An exciton in a square quantum well in a magnetic field

An electron and a hole with m_h/m_e = 1 lie between hard walls at z = 0 and 0.75. With p their relative momentum in the plane and r their distance, H = ½(p + A)² − 0.25∂²/∂z_e² − 0.25∂²/∂z_h² − 1/r, and A = 0.25(−y, x), in effective atomic units. In the continuum, enclose E, the lowest level with L_z = 0 that is even about the midplane, measured from (8/9)π² + 0.25.

Bounds are rounded outwards (lower ones down, upper ones up), with the costs Δ rounded down, and θ and the lowest K up. Percentages come from the printed bounds, and the one after “at most” is rounded up.

With ρ the distance in the plane, 1/r ≤ 1/ρ, and dropping the diamagnetic term gives the two-dimensional level n = 1/2, E ≥ −2 − 0.25, the last term being B(L_z − 1)/2.

Subband n is sin(nπz/0.75). The next six pairs of electron and hole subbands of even parity, (2, 2), (1, 3), (3, 1), (3, 3), (2, 4) and (4, 2), cost 3, 4, 4, 8, 9 and 9 times (8/9)π² more than the lowest, or at least Δ = 26.3, 35, 35, 70.1, 78.9 and 78.9. Hydrogen's ground state and the diamagnetic inequality give ⟨1/r⟩ ≤ √(2⟨K⟩) for the whole kinetic energy K. The ratio of that bound to K's excess over the threshold falls as K grows. So in the higher subbands it is greatest at their lowest K, about 35.4, where it's √70.8/26.3 ≤ θ = 0.32. So 0.68Δ is left after the attraction. Let V(ρ) be the elements of 1/r from the lowest subband, with V₁ the diagonal one. Keeping that subband alone, the planar well of depth V₁ bounds E from above. Completing a square with each higher subband's remaining cost gives the deeper well W = V₁ + ΣV²/(0.68Δ), which bounds it from below. The table shows three of the V. Its W sums five, unrounded, and charges the rest of the variance to the sixth Δ.
ρ | 1/ρ | V₁ | V to (2, 2) | V to (1, 3) | V to (3, 1) | variance of 1/r | W | 0.75/ρ + 0.43 + 0.03125ρ²
0.03 | 33.3 | 10.7 | 4.3 | −2.2 | −2.2 | 73 | 13.0 | 25.4
0.05 | 20.0 | 8.72 | 3.0 | −1.6 | −1.6 | 28 | 9.72 | 15.4
0.07 | 14.3 | 7.46 | 2.3 | −1.2 | −1.2 | 14 | 7.99 | 11.1
0.1 | 10.0 | 6.19 | 1.6 | −0.87 | −0.87 | 5.9 | 6.43 | 7.93
0.2 | 5.00 | 3.97 | 0.64 | −0.35 | −0.35 | 0.75 | 4.01 | 4.18
0.3 | 3.33 | 2.92 | 0.31 | −0.17 | −0.17 | 0.16 | 2.92 | 2.93
0.5 | 2.00 | 1.88 | 0.10 | −0.057 | −0.057 | 0.017 | 1.88 | 1.94
0.7 | 1.43 | 1.38 | 0.043 | −0.025 | −0.025 | 0.0031 | 1.38 | 1.52
1 | 1.00 | 0.983 | 0.016 | −0.0095 | −0.0095 | 4.5e-4 | 0.983 | 1.21
2 | 0.500 | 0.498 | 0.0022 | −0.0013 | −0.0013 | 8.4e-6 | 0.498 | 0.930
The last column is proved to exceed W, so E ≥ −0.25 − 0.43 − 0.75²/(2·0.5²) ≥ −1.81. The mean squared separation along z is 0.5625·(1/6 − 1/π²) ≈ 0.0368, so far out V₁ ≈ 1/ρ − 0.0184/ρ³.

Fine staircases put V₁'s level between −1.3934 and −1.3882, so E ≤ −1.3882. All the V² add up to the variance of 1/r in the lowest subband, so W's sum can stop after a few terms, with the remainder charged to the next Δ:
terms | next Δ | lower | gap/binding | seconds
0 | 26.3 | −1.4615 | 5.3% | 0.4
1 | 35 | −1.4483 | 4.3% | 0.4
2 | 35 | −1.4483 | 4.3% | 0.4
3 | 70.1 | −1.4331 | 3.2% | 0.4
5 | 78.9 | −1.4318 | 3.1% | 0.4
So one subband misses at most 3.2% of the binding energy, which is taken at the upper bound. The staircases' own error is 12% of the last gap.

The one-subband state has ⟨ρ⟩ ≈ 0.726 and ⟨V₁⟩ ≈ 1.98, and ⟨V²⟩/Δ is 0.30/26.3 ≈ 0.011 for (2, 2), 0.086/35 ≈ 0.0025 for (1, 3), 0.086/35 ≈ 0.0025 for (3, 1), 0.13/70.1 ≈ 0.0019 for (3, 3) and 0.031/78.9 ≈ 3.9e-4 for (2, 4) (uncertified).

Scaling the width, with each E measured from its own subband:
width | θ | lower | upper | gap/binding
0.225 | 0.096 | −1.81290 | −1.80538 | 0.42%
0.45 | 0.2 | −1.6000 | −1.5805 | 1.2%
0.6 | 0.26 | −1.5043 | −1.4741 | 2.0%
0.75 | 0.32 | −1.4318 | −1.3882 | 3.1%
0.9 | 0.39 | −1.3782 | −1.3165 | 4.7%